Choosing N-representability conditions beyond P, Q and G: 12 electrons in 9 orbitals of thioformamide with its H4–N–C–S dihedral at 0°

Thioformamide (CH₃NS, SMILES NC=S), with its H4–N–C–S dihedral at 0°. Bond lengths in Å: N–C 1.34; C–S 1.63; N–H4 1.01. We keep 12 electrons in 9 localized RHF/def2-SVP orbitals, and freeze the other 20. Filled in the mean field: 1 = σ(N–C), 2 = σ(N–H4), 3 = s(S), 4 = π(N–C), 5 = π(C–S), 6 = p(S). Empty: 7 = π*(N–C–S), 8 = σ*(N–H4), 9 = σ*(N–C).

H = Σ h_pq E_pq + ½ Σ (pq|rs)(E_pq E_rs − δ_qr E_ps), where E_pq = a_p†a_q + b_p†b_q, and a and b annihilate up and down electrons. Our bounds are for this finite model, defined by these rounded integrals, with h_pq = h_qp, (pq|rs) = (qp|rs) = (rs|pq) and all others zero. Repulsion integrals under 15 were replaced by their mean field. All energies are in millihartree.
h11 = −5346, h22 = −4789, h33 = −3933, h44 = −4458, h55 = −3780, h66 = −3671, h77 = −3851, h88 = −3606, h99 = −4052, h12 = −197, h13 = 10, h16 = 6, h18 = −55, h19 = −261, h23 = 4, h26 = −16, h28 = −510, h29 = −62, h36 = −37, h45 = −100, h47 = −170, h57 = 138, h68 = 4, h69 = 110, h89 = −19
(11|11) = 815, (11|22) = 482, (11|33) = 209, (11|44) = 572, (11|55) = 294, (11|66) = 244, (11|77) = 461, (11|88) = 451, (11|99) = 714, (22|22) = 781, (22|33) = 176, (22|44) = 527, (22|55) = 216, (22|66) = 203, (22|77) = 314, (22|88) = 682, (22|99) = 463, (33|33) = 552, (33|44) = 186, (33|55) = 398, (33|66) = 453, (33|77) = 299, (33|88) = 174, (33|99) = 224, (44|44) = 586, (44|55) = 244, (44|66) = 211, (44|77) = 375, (44|88) = 478, (44|99) = 530, (55|55) = 416, (55|66) = 382, (55|77) = 365, (55|88) = 208, (55|99) = 311, (66|66) = 460, (66|77) = 306, (66|88) = 199, (66|99) = 258, (77|77) = 466, (77|88) = 294, (77|99) = 479, (88|88) = 666, (88|99) = 433, (99|99) = 690
(12|12) = 20, (14|14) = 63, (17|17) = 19, (18|18) = 20, (19|19) = 163, (24|24) = 42, (28|28) = 165, (29|29) = 21, (35|35) = 59, (36|36) = 88, (37|37) = 30, (47|47) = 74, (48|48) = 20, (49|49) = 28, (56|56) = 20, (57|57) = 89, (79|79) = 34, (89|89) = 19
(11|16) = −18, (11|19) = 51, (11|28) = 122, (11|29) = 31, (11|45) = 30, (11|47) = 37, (11|57) = −107, (11|69) = −43, (22|12) = 29, (22|18) = 28, (22|19) = 114, (22|28) = 60, (22|36) = 19, (22|47) = 113, (22|57) = −47, (22|68) = −18, (22|69) = −25, (33|19) = −23, (33|45) = −20, (33|47) = −38, (33|57) = 96, (33|68) = 16, (33|69) = 33, (44|12) = 16, (44|16) = −15, (44|19) = 101, (44|28) = 123, (44|47) = 102, (44|57) = −71, (44|69) = −31, (44|89) = −15, (55|19) = −43, (55|47) = −48, (55|57) = 28, (66|19) = −26, (66|47) = −34, (66|57) = 59, (66|69) = 24, (77|19) = −54, (77|28) = 53, (77|29) = 19, (77|45) = 28, (77|47) = −38, (77|57) = −76, (77|69) = −17, (88|12) = 17, (88|18) = 21, (88|19) = 107, (88|36) = 19, (88|47) = 98, (88|57) = −41, (88|68) = −17, (88|69) = −23, (99|19) = 19, (99|28) = 118, (99|29) = 24, (99|45) = 30, (99|47) = 23, (99|57) = −110, (99|69) = −41
(12|18) = 17, (12|29) = 15, (14|24) = 24, (14|49) = 22, (14|79) = 34, (16|19) = −15, (17|49) = 17, (17|79) = −16, (18|89) = 17, (19|28) = 54, (19|45) = −21, (19|47) = 83, (19|57) = 25, (24|27) = 20, (24|48) = 24, (28|47) = 41, (28|57) = −17, (29|89) = 16, (35|37) = 41, (36|39) = 16, (45|47) = −16, (45|57) = −26, (57|69) = 21

How cheaply can we bound the energy E of the lowest singlet to within 1.5? The variational 2-RDM (two-electron reduced density matrix) lower bound, or bootstrap, is a semidefinite program. Its unknowns are the one- and two-body moments (expectation values), and it minimizes ⟨H⟩ under conditions that the true state meets. The moments that it finds, the minimizer, need not be those of any state. They can be taken real, and averaged over spin rotations and the changes of orbitals' signs that leave H unchanged. We start with the sum rules ⟨N⟩ = 12, ⟨E_pq N⟩ = 12⟨E_pq⟩ and ⟨S²⟩ = 0, and with ⟨O†O⟩ ≥ 0 for every O that removes two electrons (the P condition), adds two (Q) or moves one (G). At each step we try further conditions, going on to larger ones, up to a limit, if none gains much. We shortlist them by their results, and from that list keep the cheapest that meets the target, or else the cheapest that gains at least half as much as the best.

For orbital 1, say, α1 = a1†a1, β1 = b1†b1, α1′ = 1 − α1, n1 = E11, m1 = 2 − n1, S1 is its spin, and z1, s1 and d1 project on zero, single and double occupation. A configuration lists the number of electrons in each orbital. The upper bound comes from a truncated configuration-interaction (CI) trial state, here multireference CISD (up to two electrons moved from 222222000, 222202200 or 202222020), at −29802.26. Its main configurations, with their weights rounded down, are 222222000 95.5%, 222202200 1.5%, 202222020 0.64%, 122122101 0.52%, 222022200 0.39%, 022222002 0.34%. We build several such states with the help of full CI, which is affordable here, and pick one with a small error. Full CI also guides the search, by showing how much is left to gain. Numbers are computed in floating point unless they are called proved. Proved bounds are rounded outwards. Unproved energies and gains can be off by 1 in their last digit, as we round them so that they add up. Working uses the printed numbers, an expectation value given without working uses the unrounded moments, and a 0 may be a small number rounded.

Step 1. P, Q and G give −29807.74, which leaves a gap of 5.48. We show a few of the moments, rounded, in units of 10⁻⁴. We mostly pick ones that differ a lot from the trial state's, or that a test below depends on.
moment | meaning | trial state | minimizer
d9 | σ*(N–C) doubly occupied | 38 | 51
m5n8 | holes in π(C–S) times electrons in σ*(N–H4) | 15 | 166
n7n8 | electrons in π*(N–C–S) times electrons in σ*(N–H4) | 33 | 261
S4·S9 | spin correlation of π(N–C) and σ*(N–C) | 11 | 21
S7·S8 | spin correlation of π*(N–C–S) and σ*(N–H4) | 0 | −30
E74² | a pair from π(N–C) to π*(N–C–S) | −1237 | −1532
E71E94 | electrons from σ(N–C) to π*(N–C–S) and from π(N–C) to σ*(N–C) | 285 | 160
Against the trial state, the minimizer changes the terms of H that move no electrons by +9.7. Among the others, it saves most on moving a pair from π(N–C) to π*(N–C–S) (−2.2), then two electrons from σ(N–C) and π(N–C) to π*(N–C–S) and σ*(N–C) (−1.9), then a pair from σ(N–C) to σ*(N–C) (−1.6).
With K = n7 + n8 + n9 electrons excited, ⟨K(K − 1)⟩/⟨K⟩ would be 1 for double excitations alone. It is 1.00 in the trial state and 1.71 in the minimizer, whose excitations come in larger bunches.

Erdahl's T1 condition is ⟨O†O + OO†⟩ ≥ 0 for any sum O of products of three annihilators. The three-body terms cancel. T2 is like T1, but for products of a creator followed by two annihilators. The negative eigenvalues of the whole T1 matrix, over spin orbitals, add up to −1090 in those units, with most weight on products of the orbitals 179 (11%), 479 (10%), 248 (10%) and 258 (6%). Those of T2 add up to −6900, led by 7†28 (3%), 8†79 (3%), 7†58 (2%) and 9†28 (2%).

To find the numbered tests, we scan thousands of simple inequalities at the minimizer, and pick a few that it breaks, favouring short ones with a large estimated gain. For contrast, we sometimes add one that it meets.

(1) W = 3 S1·S9 − 5 S4·S9 vanishes unless σ*(N–C) has an unpaired electron. If only orbital 1 has one too, W ≥ −9/4, and if only 4 has, W ≥ −5/4. If both have, W is −½ in the quartet and −3 or 4 in the doublets. So W ≥ −3 s9.
⟨3 s9 + 3 S1·S9 − 5 S4·S9⟩ = 3(74) + 3(−51) − 5(21) = −36, which is impossible. The trial state gives 42. Mixing in 36/78 ≈ 46% of the trial state would repair it, so alone it can close at most that much of the gap.

(2) X = α2′ + β7 − α8 takes integer values, so X(X − 1) ≥ 0.
⟨½X(X − 1)⟩ = ⟨α8 + α2′β7 − α2′α8 − β7α8⟩ = 110 + 36 − 95 − 75 = −24, which is impossible. The trial state gives 2.2.

T2′ extends T2 by letting each of its two squares add its own single annihilators, on any of the same orbitals, to O. Braces limit O to some orbitals. Three sets in braces give the orbitals for each of O's three factors. Doublet or quartet limits O to that spin. We can ask that a few orbitals have a positive reduced density matrix, with only the electron numbers and spins that the other orbitals can complete. Its higher moments are new unknowns, shared with any other condition on those orbitals.
A condition's cost is its number of Lagrange multipliers: one for an equation or inequality, and r(r + 1)/2 for each spin block with r rows, which makes 10044 for P, Q and G. Its least eigenvalue is that of its matrix at the current minimizer, in the moments' units, with a row for each distinct product of operators. Its gain is the rise in the bound when we add it and solve again. A density matrix has a row for each allowed state. Higher moments are chosen to make the least eigenvalue as large as possible, even where kept conditions share them.
To search for good orbitals for a type of condition, we estimate the gains of many choices, solve with up to three of the most promising, and list the best. Other candidates may just take the orbitals of a numbered test. In all we solve with 11 conditions, and list 8.
condition | cost | least eigenvalue | gain
(2) alone | 1 | – | 0.30
(1) alone | 1 | – | 0.04
density matrices of {1,8,9} and {2,8,9} | 210 | −2.4 | 0.70
doublet T1 on {1,8}{4,7}{2,8,9} | 253 | −27 | 0.51
quartet T2 on {2,7,8,9} | 300 | −33 | 0.71
(1) for every choice of orbitals | 504 | – | 0.05
T2′ on {4,7,8,9}†{2,8}{2,9} | 819 | −30 | 0.73
T1 on {1,2,4,8,9} | 875 | −27 | 0.91
We keep the density matrices of {1,8,9} and {2,8,9}, and the gap falls to 4.78.

Step 2.
moment | meaning | trial state | minimizer
z4 | π(N–C) empty | 43 | 79
m5n8 | holes in π(C–S) times electrons in σ*(N–H4) | 15 | 152
n7n8 | electrons in π*(N–C–S) times electrons in σ*(N–H4) | 33 | 274
S4·S8 | spin correlation of π(N–C) and σ*(N–H4) | 0 | 20
E74² | a pair from π(N–C) to π*(N–C–S) | −1237 | −1522
⟨K(K − 1)⟩/⟨K⟩ is 1.62, against 1.00 in the trial state.

The negative eigenvalues of T1 add up to −663, led by 179 (12%), 248 (11%), 258 (8%) and 577 (8%). Those of T2 add up to −4771, led by 7†28 (4%), 4†57 (3%), 7†58 (3%) and 7†48 (2%).

(3) The spin of π(N–C) can couple to σ*(N–H4) only while that holds one electron, and S4·S8 is −¾ in a singlet and ¼ in a triplet. So S4·S8 ≤ ¼ s8.
⟨¼ s8 − S4·S8⟩ = ¼(59) − 20 = −5.25, which is impossible. The trial state gives 8.5. So alone it can close at most 5.25/13.75 ≈ 38% of the gap.

(4) This tests the amplitude for moving an electron from σ(N–H4) to σ*(N–C) with the T2 operators u = b7†a2a8 and v = b7†a8a9, writing (u,v) for ⟨u†v + vu†⟩.
(u,u) = ⟨α2β7′α8 + α2′β7α8′⟩ = ⟨α8 + α2′β7 − α2′α8 − β7α8⟩ = 110 + 35 − 93 − 74 = −22, which is already impossible
(v,v) = ⟨β7′α8α9 + β7α8′α9′⟩ = ⟨β7 − β7α8 − β7α9 + α8α9⟩ = 320 − 74 − 36 + 22 = 232
(u,v) = ⟨a9†a2β7 − a9†a2α8⟩ = −32 − (−1) = −31
For O = 6u + v, (O,O) = 36(−22) + 232 + 12(−31) = −932, which is impossible. The trial state gives 250. So alone it can close at most 932/1182 ≈ 79% of the gap.

(5) X = β4′ + α7 − α4′ − α5′ takes integer values, so X(X − 1) ≥ 0.
⟨½X(X − 1)⟩ = ⟨α4′ + α5′ − α4′β4′ + α4′α5′ − β4′α5′ − α4′α7 + β4′α7 − α5′α7⟩ = 123 + 204 − 79 + 12 − 27 − 121 + 78 − 204 = −14, which is impossible. The trial state gives 3.8.

We solve with 22 conditions, and list 12. From a long list like this one we also drop some at random, but never the best of all.
condition | cost | least eigenvalue | gain
(4) alone | 1 | – | 0.32
(3) alone | 1 | – | 0.01
(4) with any coefficients | 3 | −26 | 0.34
density matrix of {4,8} | 15 | −2.6 | 0.01
density matrix of {4,5,7} | 105 | −1.4 | 0.29
(5) for every choice of orbitals | 252 | – | 0.15
density matrices of {2,4,8}, {2,7,8}, {4,5,7} and {4,7,8} | 420 | −2.2 | 0.60
T1 on {2,9}{1,8,9}{4,5,7} | 681 | −30 | 0.56
T2′ on {1,2,7,8}†{2,4}{4,8} | 819 | −24 | 0.32
T1 on {1,2,4,8,9} | 875 | −26 | 0.48
density matrices of {2,4,7,8} and {2,7,8,9} | 1804 | −1.0 | 1.12
T2 on {2,4,7,8}†{7,8}{2,4,7,9} | 2236 | −31 | 0.50
We keep the density matrices of {2,4,8}, {2,7,8}, {4,5,7} and {4,7,8}, and the gap falls to 4.18.

Step 3.
moment | meaning | trial state | minimizer
n7 | electrons in π*(N–C–S) | 538 | 629
m1m4 | holes in σ(N–C) times holes in π(N–C) | 54 | 86
m1n9 | holes in σ(N–C) times electrons in σ*(N–C) | 212 | 253
n7n8 | electrons in π*(N–C–S) times electrons in σ*(N–H4) | 33 | 133
E91² | a pair from σ(N–C) to σ*(N–C) | −1172 | −1276
⟨K(K − 1)⟩/⟨K⟩ is 1.40, against 1.00 in the trial state.

The negative eigenvalues of T1 add up to −430, led by 179 (15%), 248 (8%), 149 (7%) and 479 (6%). Those of T2 add up to −3289, led by 7†28 (3%), 5†19 (2%), 9†79 (2%) and 2†27 (2%).

(6) Let T = S1 + S3 + S9, the spin of σ(N–C), s(S) and σ*(N–C), and X = s9 − s1 − s3. If just 9 is singly occupied, X = 1 and a spin is left over, so T² ≥ ¾. Otherwise X ≤ 0. So T² ≥ ¾X.
⟨T² − ¾X⟩ = ⟨(3/2) s1 + (3/2) s3 + 2 S1·S3 + 2 S1·S9 + 2 S3·S9⟩ = (3/2)(71) + (3/2)(0) + 2(0) + 2(−51) + 2(0) = 4.5, so it holds. The trial state gives 12.9.

(7) This tests the amplitude for moving a pair from σ(N–C) to π(N–C) with the T2 operators u = a4†a1a9, v = a5†a1a9, w = b1†b4a9 and x = b4†b1a9.
(u,u) = ⟨α1α4′α9 + α1′α4α9′⟩ = ⟨α1′ − α1′α4′ − α1′α9 + α4′α9⟩ = 83 − 15 − 80 + 20 = 8
(v,v) = ⟨α1α5′α9 + α1′α5α9′⟩ = ⟨α1′ − α1′α5′ − α1′α9 + α5′α9⟩ = 83 − 11 − 80 + 10 = 2
(w,w) = ⟨β1′β4α9 + β1β4′α9′⟩ = ⟨β4′ − β1′β4′ + β1′α9 − β4′α9⟩ = 118 − 15 + 46 − 32 = 117
(x,x) = ⟨β1β4′α9 + β1′β4α9′⟩ = ⟨β1′ − β1′β4′ − β1′α9 + β4′α9⟩ = 83 − 15 − 46 + 32 = 54
(u,v) = ⟨a5†a4α1′ − a5†a4α9⟩ = 4 − (−4) = 8
(u,w) = ⟨a4†b4†b1a1⟩ = 30
(u,x) = ⟨a1†b4†b1a4⟩ = 13
(v,w) = ⟨a5†b4†b1a1⟩ = −1
(v,x) = ⟨a5†b1†b4a1⟩ = 4
(w,x) = 0
For O = 4u − 3v − w − x, (O,O) = 16(8) + 9(2) + 117 + 54 − 24(8) − 8(30) − 8(13) + 6(−1) + 6(4) + 2(0) = −201, which is impossible. The trial state gives 119. So alone it can close at most 201/320 ≈ 63% of the gap.

We solve with 7 conditions, and list 6.
condition | cost | least eigenvalue | gain
(7) alone | 1 | – | 0.07
density matrix of {1,3,9} | 105 | −0.06 | 0.01
density matrices of {1,2,4,9} and {1,4,7,9} | 1804 | −0.30 | 0.79
density matrices of {2,4,7,8} and {2,7,8,9} | 1804 | −0.28 | 0.56
T1 on {8,9}{1,2,4,8}{1,2,4,5,7,9} | 2229 | −11 | 0.30
T2′ on {1,2,4,5,6,7}†{1,4}{7,9} | 2253 | −14 | 0.34
We keep the density matrices of {1,2,4,9} and {1,4,7,9}, and the gap falls to 3.39.

Step 4.
moment | meaning | trial state | minimizer
n7 | electrons in π*(N–C–S) | 538 | 615
n7n8 | electrons in π*(N–C–S) times electrons in σ*(N–H4) | 33 | 121
E74² | a pair from π(N–C) to π*(N–C–S) | −1237 | −1405
E92n7 | an electron from σ(N–H4) to σ*(N–C), times electrons in π*(N–C–S) | −21 | −128
E91E74 | electrons from σ(N–C) to σ*(N–C) and from π(N–C) to π*(N–C–S) | −1365 | −1452
Against the trial state, the minimizer changes the terms of H that move no electrons by +8.1. Among the others, it saves most on moving two electrons from σ(N–C) and π(N–C) to π*(N–C–S) and σ*(N–C) (−1.5), then a pair from π(N–C) to π*(N–C–S) (−1.2), then an electron from π(N–C) to π*(N–C–S) (−1.2).
⟨K(K − 1)⟩/⟨K⟩ is 1.32, against 1.00 in the trial state.

The negative eigenvalues of T1 add up to −297, led by 179 (11%), 579 (8%), 248 (6%) and 479 (6%). Those of T2 add up to −2159, led by 7†28 (3%), 2†27 (2%), 5†57 (2%) and 9†79 (2%).

(8) This tests the amplitude for moving an electron from σ(N–H4) to σ*(N–C) with the T2 operators u = b7†a2a8, v = b4†a2a8 and w = b7†a8a9.
(u,u) = ⟨α2β7′α8 + α2′β7α8′⟩ = ⟨α8 + α2′β7 − α2′α8 − β7α8⟩ = 101 + 24 − 91 − 33 = 1
(v,v) = ⟨α2β4′α8 + α2′β4α8′⟩ = ⟨α2′ − α2′β4′ − α2′α8 + β4′α8⟩ = 93 − 8 − 91 + 15 = 9
(w,w) = ⟨β7′α8α9 + β7α8′α9′⟩ = ⟨β7 − β7α8 − β7α9 + α8α9⟩ = 307 − 33 − 36 + 17 = 255
(u,v) = ⟨b7†b4α2′ − b7†b4α8⟩ = 4 − 1 = 3
(u,w) = ⟨a9†a2β7 − a9†a2α8⟩ = −35 − 1 = −36
(v,w) = ⟨a9†b4†b7a2⟩ = −4
For O = 10u − 3v + w, (O,O) = 100(1) + 9(9) + 255 − 60(3) + 20(−36) − 6(−4) = −440, which is impossible. The trial state gives 372. So alone it can close at most 440/812 ≈ 54% of the gap.

We solve with 19 conditions, and list 12.
condition | cost | least eigenvalue | gain
(8) alone | 1 | – | 0.06
(8) with any coefficients | 6 | −4.4 | 0.06
density matrices of {1,2,8}, {3,4,6} and {3,6,8} | 315 | −0.17 | 0.10
density matrices of {1,2,8}, {1,3,8}, {3,4,6} and {3,6,8} | 420 | −0.17 | 0.10
density matrix of {2,7,8,9} | 902 | −0.19 | 0.29
doublet T1 on {8,9}{1,2,4,9}{1,4,5,7,8,9} | 1830 | −7.6 | 0.08
T1 on {1,2,4,7,8,9} | 2695 | −6.7 | 0.16
quartet T2 on {2,4,5,7,8}†{1,4,5,7,8,9}{2,4,5,7,8,9} | 5565 | −14 | 0.46
T1 on {1,2,4,5,6,7,9} | 6958 | −8.1 | 0.23
T1 on {1,2,4,5,8,9}{1,2,4,5,7,8,9}{2,4,5,6,7,8,9} | 14476 | −14 | 0.56
all of T1 | 32490 | −15 | 0.65
T2′ on {1,2,4,5,7,8,9}†{4,8,9}{1,2,5,7,8,9} | 34006 | −14 | 0.97
We keep T1 on {1,2,4,5,8,9}{1,2,4,5,7,8,9}{2,4,5,6,7,8,9}, and the gap falls to 2.83.

Step 5. The unit is now 10⁻⁵.
moment | meaning | trial state | minimizer
z3 | s(S) empty | 23 | 38
m5n8 | holes in π(C–S) times electrons in σ*(N–H4) | 151 | 755
n7n8 | electrons in π*(N–C–S) times electrons in σ*(N–H4) | 332 | 1112
S3·S9 | spin correlation of s(S) and σ*(N–C) | 0 | 17
E74² | a pair from π(N–C) to π*(N–C–S) | −12368 | −14181
⟨K(K − 1)⟩/⟨K⟩ is 1.29, against 1.00 in the trial state.

The negative eigenvalues of T1 add up to −217, led by 577 (25%), 388 (18%), 477 (15%) and 479 (8%). Those of T2 add up to −10705, led by 5†57 (3%), 9†79 (2%), 7†19 (2%) and 4†67 (2%).

(9) The spin of σ*(N–C) can couple to s(S) only while that holds one electron. So S3·S9 ≤ ¼ s3.
⟨¼ s3 − S3·S9⟩ = ¼(2) − 17 = −16.5, which is impossible. The trial state gives 0.

condition | cost | least eigenvalue | gain
density matrix of {3,9} | 15 | −8.4 | 0.02
density matrices of {1,3,9}, {2,3,9}, {3,7,9} and {3,8,9} | 420 | −2.5 | 0.03
all of T1 | 32490 | −37 | 0.09
T2′ on {1,2,4,5,7,8,9}†{4,8,9}{1,2,5,7,8,9} | 34006 | −61 | 0.54
T2′ on {1,2,4,5,7,8,9}†{1,4,7,8,9}{1,2,4,7,8,9} | 39235 | −105 | 0.91
The last addition has cut the gain of all of T1 from 0.65 to 0.09. We keep T2′ on {1,2,4,5,7,8,9}†{4,8,9}{1,2,5,7,8,9}, and the gap falls to 2.29.

Step 6.
moment | meaning | trial state | minimizer
z3 | s(S) empty | 23 | 31
m5n8 | holes in π(C–S) times electrons in σ*(N–H4) | 151 | 722
n7n8 | electrons in π*(N–C–S) times electrons in σ*(N–H4) | 332 | 1085
S1·S3 | spin correlation of σ(N–C) and s(S) | 0 | −8
E91E74 | electrons from σ(N–C) to σ*(N–C) and from π(N–C) to π*(N–C–S) | −13651 | −14361
⟨K(K − 1)⟩/⟨K⟩ is 1.22, against 1.00 in the trial state.

The negative eigenvalues of T1 add up to −136, led by 388 (35%), 477 (13%), 479 (8%) and 177 (8%). Those of T2 add up to −6753, led by 5†57 (3%), 1†39 (3%), 3†14 (2%) and 4†69 (2%).

(10) The spin of s(S) can't pair fully with σ(N–C), σ(N–H4), π(N–C) and σ*(N–H4) at once. They have spin j ≤ 2, and its product with a spin ½ is at least −(j + 1)/2. So S3·(S1 + S2 + S4 + S8) ≥ −(3/2) s3.
⟨(3/2) s3 + S1·S3 + S2·S3 + S3·S4 + S3·S8⟩ = (3/2)(2) + (−8) + 1 + (−7) + (−2) = −13, which is impossible. The trial state gives 0.

We solve with 8 conditions, and list 7.
condition | cost | least eigenvalue | gain
(10) alone | 1 | – | 0.01
density matrix of {1,2,3,9} | 902 | −0.73 | 0.03
quartet T2 on {1,2,3,4,5,6,7,9} | 25200 | −33 | 0.16
all of T1 | 32490 | −26 | 0.04
T2′ on {3,4,5,6,7,9}†{1,4,7,9}{1,3,4,5,6,9} | 36762 | −51 | 0.10
quartet T2 | 52650 | −34 | 0.21
T2′ on {1,2,4,5,6,7,8,9}†{1,2,4,5,7,8,9}{1,2,4,5,7,8,9} | 97632 | −199 | 0.89
We keep T2′ on {1,2,4,5,6,7,8,9}†{1,2,4,5,7,8,9}{1,2,4,5,7,8,9}, and the gap falls to 1.40.

These six additions cost 148548, and meet the target. Leaving out each addition in turn would lose 0.00, 0.00, 0.00, 0.01, 0.00 and 0.89. So T2′ on {1,2,4,5,7,8,9}†{4,8,9}{1,2,5,7,8,9}, the costliest that the target can spare, could now be dropped, which would save 34006 and leave a gap of 1.40. For comparison, P, Q and G would leave 3.11 with all of T1 at a cost of 32490, or 1.28 with all of T2′ at a cost of 332028.

For the conditions that we kept, the Lagrange multipliers write H as a constant plus terms with nonnegative expectation values (a sum-of-squares certificate, too long to print). Rounding them and the trial state, checking in exact arithmetic and rounding the result outwards proves −29803.66 ≤ E ≤ −29802.25.
Evaluating the certificate in the trial state shows where the remaining gap is, rounded so as to add up: 0.10 in Q, 0.34 in G, 0.01 in the density matrices of {2,4,8}, {2,7,8}, {4,5,7} and {4,7,8}, 0.01 in T1 on {1,2,4,5,8,9}{1,2,4,5,7,8,9}{2,4,5,6,7,8,9} and 0.94 in T2′ on {1,2,4,5,6,7,8,9}†{1,2,4,5,7,8,9}{1,2,4,5,7,8,9}. The other conditions have under 0.01 each. Full CI gives −29803.36, so 1.10 of the gap is the trial state's own error.